Choosing moments to bound the energy of a seven-site cluster with 12 bonds in the extended Hubbard model

The seven sites have one orbital each, and the 12 bonds are 1–2–3–4–5, 6–7, 1–4, 1–5, 1–6, 1–7, 2–4, 2–5 and 3–5. The Hamiltonian is H = −t Σ hᵢⱼ + U Σ nᵢ↑nᵢ↓ + V Σ (nᵢ − 1)(nⱼ − 1), where hᵢⱼ = Σσ (c†ᵢσ cⱼσ + h.c.) hops along a bond. Here t = 1, U = 3 and V = 1.5 on the bonds, so energies are in units of t.

E₀ is the lowest energy of this finite lattice model with seven electrons. Which of 10 families of constraints raise a lower bound on it most cheaply?

Bounds are rounded outwards (lower ones down, upper ones up), and in the table of candidates, shares between 1.5% and 2% are rounded down. Unless stated otherwise, gaps and percentages come from the printed numbers.

The one-electron levels are −3.776, −1.656, 0.495, 1 (three times) and 1.937, so seven free electrons leave an open shell, with one in the three orbitals at 1, at a total of −8.87. With the interaction, the best determinant found gives E₀ ≤ −6.034, and a Lanczos vector of spin 1/2 over 1225 determinants gives E₀ ≤ −6.414. Their difference, 0.380, serves as the correlation energy.

A ground state chosen with total Sᶻ = ½ makes the matrix ⟨A†B⟩ positive semidefinite for A, B in any list of operators, and has ⟨A†(Σnᵢ − 7)⟩ = ⟨A†(Sᶻ − ½)⟩ = 0, so the least ⟨H⟩ under these conditions is a lower bound. The first list has 1, cᵢσ, nᵢ, nᵢ↑nᵢ↓, cᵢ↑cᵢ↓, the spins Sᵢ and their adjoints. Averaging over the 12 permutations of the sites that preserve H leaves 110 unknown moments, and the bound is −8.622. No state has the optimal moments found. They make site 6 empty, single and double with probabilities p₀ = 0.075, p₁ = 0.925 and p₂ = 0.000, for which Cauchy–Schwarz limits √(⟨h₁₆⟩² + ⟨h₆₇⟩²) to √(8p₁)(√p₀ + √p₂) = 0.74, yet they have √(0.474² + 1.842²) = 1.90.

At site 3 the equations of motion are
  [c₃↑, H] = −c₂↑ − c₄↑ − c₅↑ + 3n₃↓c₃↑ + φc₃↑,
  [n₃↓c₃↑, H] = 3n₃↓c₃↑ + φn₃↓c₃↑ − (n₃↓c₂↑ − S⁻₃c₂↓ + c†₂↓c₃↑c₃↓) − (n₃↓c₄↑ − S⁻₃c₄↓ + c†₄↓c₃↑c₃↓) − (n₃↓c₅↑ − S⁻₃c₅↓ + c†₅↓c₃↑c₃↓),
where φ = 1.5(n₂ − 1) + 1.5(n₄ − 1) + 1.5(n₅ − 1) is the potential of the other sites.
They suggest some of these 10 candidates, each taken together with adjoints, spin-rotated images and i ↔ j:
- Hubbard operators: nᵢ↓cᵢ↑ on the 7 sites
- bond hops: c†ᵢσ cⱼσ′ on the 12 bonds
- bond pairs: cᵢσ cⱼσ′ on the 12 bonds
- spin-dressed electrons: Sᶻᵢcⱼ↑ + S⁻ᵢcⱼ↓ on the 12 bonds
- pair-dressed holes: c†ⱼ↓cᵢ↑cᵢ↓ on the 12 bonds
- spin twists: Sᵢ×Sⱼ on the 12 bonds
- spin-dressed Hubbard operators: Sᶻᵢ(nⱼ↓ − ½)cⱼ↑ + S⁻ᵢ(nⱼ↑ − ½)cⱼ↓ on the 12 bonds
- distant spin dressings: Sᶻᵢcₖ↑ + S⁻ᵢcₖ↓ on the 7 pairs i, k two bonds apart
- distant pairs: cᵢσ cₖσ′ on the 7 pairs i, k two bonds apart
- three-site operators: the spin-½ parts of c†cc, one factor per site, on the 17 connected triples

Each round tries every candidate left. The table gives the share of the remaining gap that it closes, and in brackets the moments that it adds. Of those that close at least 2% and a third of the round's largest share, the best per added moment is kept. A row ends when its family is kept. We stop after six rounds. Figures for sets whose bounds aren't printed use unrounded values.

candidate | round 1 | round 2 | round 3 | round 4 | round 5 | round 6
Hubbard operators | 33% (44)
bond hops | 76% (210) | 68% (194)
bond pairs | 29% (114) | 15% (98) | 31% (28)
spin-dressed electrons | 0.1% (177) | 28% (191) | 22% (142) | 14% (142) | 19% (134) | 21% (210)
pair-dressed holes | 22% (144) | 8% (178) | 7% (132) | 6% (124) | 7% (116) | 6% (178)
spin twists | <0.1% (37) | 0% (37) | 1% (114) | 0.3% (114) | 0.2% (114) | <0.1% (106)
spin-dressed Hubbard operators | <0.1% (197) | 4% (191) | 1% (191) | 1.5% (191) | 1% (191) | 1.6% (281)
distant spin dressings | 0.2% (64) | 1.5% (76) | 4% (56) | 7% (56) | 13% (46)
distant pairs | <0.1% (41) | 0% (33) | 3% (8) | 27% (42)
three-site operators | 2% (757) | 5% (897) | 33% (752) | 39% (730) | 32% (698) | 32% (912)

round | added | moments | largest block | seconds for the kept set | E₀ ≥ | gap/correlation energy
1 | Hubbard operators | 154 | 14 | 0.04 | −7.896 | 390%
2 | bond hops | 348 | 42 | 0.3 | −6.882 | 123%
3 | bond pairs | 376 | 42 | 0.2 | −6.737 | 85%
4 | distant pairs | 418 | 42 | 0.4 | −6.649 | 62%
5 | distant spin dressings | 464 | 42 | 0.5 | −6.619 | 54%
6 | spin-dressed electrons | 674 | 42 | 0.8 | −6.576 | 43%

The spin-dressed electrons work together with the Hubbard operators: they raise the bound by 0.003 in round 1, but by 0.409 in round 2. Once the Hubbard operators are in, the gain from pair-dressed holes falls from 0.477 to 0.113. Leaving one family out of the final set multiplies its gap by 1.35 (Hubbard operators), 6.1 (bond hops), 2.1 (bond pairs), 1.60 (distant pairs), 1.17 (distant spin dressings) and 1.27 (spin-dressed electrons).

Here are some uncertified moments of the optima found, beside the symmetry-averaged trial state's. Some spin correlations are left out.

moment | round 1 | round 2 | round 6 | trial state
⟨n₁⟩ | 0.974 | 0.981 | 1.110 | 1.283
⟨n₂⟩ | 0.977 | 0.980 | 0.927 | 0.826
⟨n₃⟩ | 1.063 | 1.085 | 1.201 | 1.374
⟨n₆⟩ | 1.015 | 0.997 | 0.954 | 0.933
⟨n₁↑n₁↓⟩ | 0.302 | 0.247 | 0.293 | 0.339
⟨n₂↑n₂↓⟩ | 0.072 | 0.112 | 0.113 | 0.108
⟨n₃↑n₃↓⟩ | 0.313 | 0.216 | 0.306 | 0.399
⟨n₆↑n₆↓⟩ | 0.121 | 0.144 | 0.145 | 0.141
⟨h₁₂⟩ | 0.645 | 0.632 | 0.629 | 0.658
⟨h₁₆⟩ | 0.823 | 0.756 | 0.618 | 0.450
⟨h₂₃⟩ | 0.687 | 0.671 | 0.657 | 0.635
⟨h₂₄⟩ | 0.511 | 0.498 | 0.519 | 0.629
⟨h₆₇⟩ | 1.209 | 1.291 | 1.523 | 1.741
⟨S₁·S₂⟩ | – | – | −0.041 | −0.056
⟨S₁·S₆⟩ | – | – | −0.046 | −0.008
⟨S₂·S₃⟩ | – | – | −0.059 | −0.034
⟨S₂·S₄⟩ | – | – | −0.030 | −0.048

The mean occupations per one-electron orbital, each rounded on its own, are:

level | round 1 | round 2 | round 6 | trial state
−3.776 | 1.994 | 1.960 | 1.966 | 1.985
−1.656 | 1.989 | 1.974 | 1.940 | 1.956
0.495 | 1.153 | 1.234 | 1.455 | 1.789
1.000 | 0.618 | 0.604 | 0.509 | 0.362
1.937 | 0.010 | 0.019 | 0.111 | 0.185

With the multipliers checked in interval arithmetic, the families kept give −6.576 ≤ E₀ ≤ −6.414. For other values of V, here is the bracket with the first list and Hubbard operators, and the share of it that one more family closes.

V | 0 | 0.375 | 0.75 | 3
E₀ ≤ | −5.042 | −5.309 | −5.596 | −9.401
E₀ ≥ | −6.223 | −6.561 | −6.932 | −11.520
bond hops | 47% | 52% | 56% | 66%
bond pairs | 12% | 21% | 20% | 15%
spin-dressed electrons | 75% | 64% | 52% | 5%
pair-dressed holes | 14% | 13% | 11% | 3%
spin twists | 0% | 0% | 0% | 0%
spin-dressed Hubbard operators | 19% | 16% | 12% | 0.1%
distant spin dressings | 6% | 5% | 4% | 1%
distant pairs | 0% | 0% | 0% | 0%
three-site operators | 10% | 9% | 7% | 15%